The equation of state of the Kondo lattice model on the frustrated diamond chain

Spin-½ electrons move on an infinite one-dimensional lattice with sites A, B and C in each cell. Each site i also has a localized spin ½, labelled i′. Each cell's bonds, with the far end's cell offset in brackets, are of two types:
  α (sides): A–B, A–C, B–A(1), C–A(1), with t = 1
  β (short diagonals): B–C, with t = 0.8
Coordination numbers are 4 for A, and 3 for B and C.

  H = −Σ_bonds t T_ij + Σ_sites J_K S_i·S_i′,

with T_ij = Σ_σ (c†_iσ c_jσ + h.c.), n_i = n_i↑ + n_i↓ and S_i the spin at i. Here J_K = −8. Let e(n) be the ground-state energy per site at n electrons per site. What do bounds on it prove about the chemical potential, the charge gap at n = 1 and phase separation?

Bounds are rounded outwards (lower ones down, upper ones up), the lines' intercepts down and trial values Φ up. Percentages come from the printed numbers.

Lower bounds come from Anderson's argument. In a symmetry-averaged state equivalent terms have equal means, so one cell of H − μ Σ n_i has the same mean as any cluster operator h with the same total coefficient for each type of term. That mean is at least the lowest level of h over all particle numbers. The equivalent sites are B ~ C. The coefficients are optimized on the sites A0 B0 C0, and then on A0 B0 C0 A1 B1, there with T_ij and S_i·S_j allowed on further pairs, in 5 s a point. Sites are named by position, so B1 is site B of cell 1. Upper bounds are from matrix-product states of bond dimension up to 56. The gap between the two is given relative to the energy that the upper bound gains over uncorrelated sites, filled at random so as to minimize just the on-site terms.

At n = 1, with sites numbered from 1 as listed, the coefficients on three sites, at μ = 0, round to
  h = −4(T_12 + T_13)/2 − 0.8 T_23 − 8 S_1·S_1′ − 16(S_2·S_2′ + S_3·S_3′)/2.
With 0, 1, 2, … electrons the lowest levels are about 0.00, −5.26, −8.51, −9.240, −7.27, −4.46, 0.00. The proved minimum gives e ≥ −9.2398/3 ≥ −3.080.

The table's other lower bounds, including all those on 5 sites, come from separate certificates that are not shown. Unless stated otherwise, what follows uses the better lower bound in each row. Each certificate holds at every density, as a line of slope μ below e(n).
n | lower bound, 3 sites | lower bound, 5 sites | upper bound | uncorrelated sites | gap | the better bound's line
1/6 | −0.877 | −0.877 | −0.829 | −0.333 | 9.7% | −0.001 − 5.257n
1/3 | −1.753 | −1.553 | −1.465 | −0.667 | 11% | −0.299 − 3.762n
2/3 | −2.838 | −2.444 | −2.313 | −1.333 | 13% | −1.486 − 1.437n
1 | −3.080 | −2.679 | −2.561 | −2.000 | 21% | −2.227 − 0.452n
4/3 | −2.425 | −2.200 | −2.106 | −1.333 | 12% | −5.214 + 2.26n
5/3 | −1.486 | −1.328 | −1.241 | −0.667 | 15% | −6.938 + 3.366n
11/6 | −0.743 | −0.743 | −0.696 | −0.333 | 13% | −8.915 + 4.457n
Exactly, e(0) = 0 and e(2) = 0.

Since e is convex, its slopes on either side of n lie between those of any chords to a lower and a higher density. The best chords give:
  n = 1/6: μ ≥ (−0.877 − 0)/(1/6) ≥ −5.27 and μ ≤ (−1.465 + 0.877)/(1/6) ≤ −3.52
  n = 1/3: μ ≥ (−1.553 + 0.829)/(1/6) ≥ −4.35 and μ ≤ (−2.313 + 1.553)/(1/3) ≤ −2.28
  n = 2/3: μ ≥ (−2.444 + 1.465)/(1/3) ≥ −2.94 and μ ≤ (−2.561 + 2.444)/(1/3) ≤ −0.35
  n = 1: μ ≥ (−2.679 + 2.313)/(1/3) ≥ −1.10 and μ ≤ (−2.106 + 2.679)/(1/3) ≤ 1.72
  n = 4/3: μ ≥ (−2.200 + 2.561)/(1/3) ≥ 1.08 and μ ≤ (−1.241 + 2.200)/(1/3) ≤ 2.88
  n = 5/3: μ ≥ (−1.328 + 2.106)/(1/3) ≥ 2.33 and μ ≤ (−0.696 + 1.328)/(1/6) ≤ 3.80
  n = 11/6: μ ≥ (−0.743 + 1.241)/(1/6) ≥ 2.98 and μ ≤ (0 + 0.743)/(1/6) ≤ 4.46
The charge gap at n = 1, the jump of the slope, is at most 1.72 + 1.10 = 2.82. Chords cannot show that it is positive.

If two densities coexist, e is linear between them. That rules out these pairs, and any that enclose them:
  0 and 1/3: mixed with weights 1/2 and 1/2, they have energy at least −0.777, but e(1/6) ≤ −0.829;
  1/6 and 2/3: mixed with weights 2/3 and 1/3, they have energy at least −1.400, but e(1/3) ≤ −1.465;
  1/3 and 1: mixed with weights 1/2 and 1/2, they have energy at least −2.116, but e(2/3) ≤ −2.313;
  2/3 and 4/3: mixed with weights 1/2 and 1/2, they have energy at least −2.322, but e(1) ≤ −2.561;
  1 and 5/3: mixed with weights 1/2 and 1/2, they have energy at least −2.004, but e(4/3) ≤ −2.106;
  4/3 and 11/6: mixed with weights 1/3 and 2/3, they have energy at least −1.229, but e(5/3) ≤ −1.241;
  5/3 and 2: mixed with weights 1/2 and 1/2, they have energy at least −0.664, but e(11/6) ≤ −0.696.

At a given μ the density minimizes e − μn. A line a + sn and a trial value Φ of e − μn then require a + (s − μ)n ≤ Φ.
  At μ = −3.5 the state with n = 1/3 reaches −0.298, so n ≥ (−0.298 + 0.001)/(−5.257 + 3.5) ≥ 0.16 and n ≤ (−0.298 + 1.486)/(−1.437 + 3.5) ≤ 0.58.
  At μ = −1.5 the state with n = 2/3 reaches −1.313, so n ≥ (−1.313 + 0.299)/(−3.762 + 1.5) ≥ 0.44 and n ≤ (−1.313 + 2.227)/(−0.452 + 1.5) ≤ 0.88.
  At μ = 0.5 the state with n = 1 reaches −3.061, so n ≥ (−3.061 + 2.227)/(−0.452 − 0.5) ≥ 0.87 and n ≤ (−3.061 + 5.214)/(2.26 − 0.5) ≤ 1.23.
  At μ = 2.5 the state with n = 4/3 reaches −5.439, so n ≥ (−5.439 + 2.227)/(−0.452 − 2.5) ≥ 1.08 and n ≤ (−5.439 + 6.938)/(3.366 − 2.5) ≤ 1.74.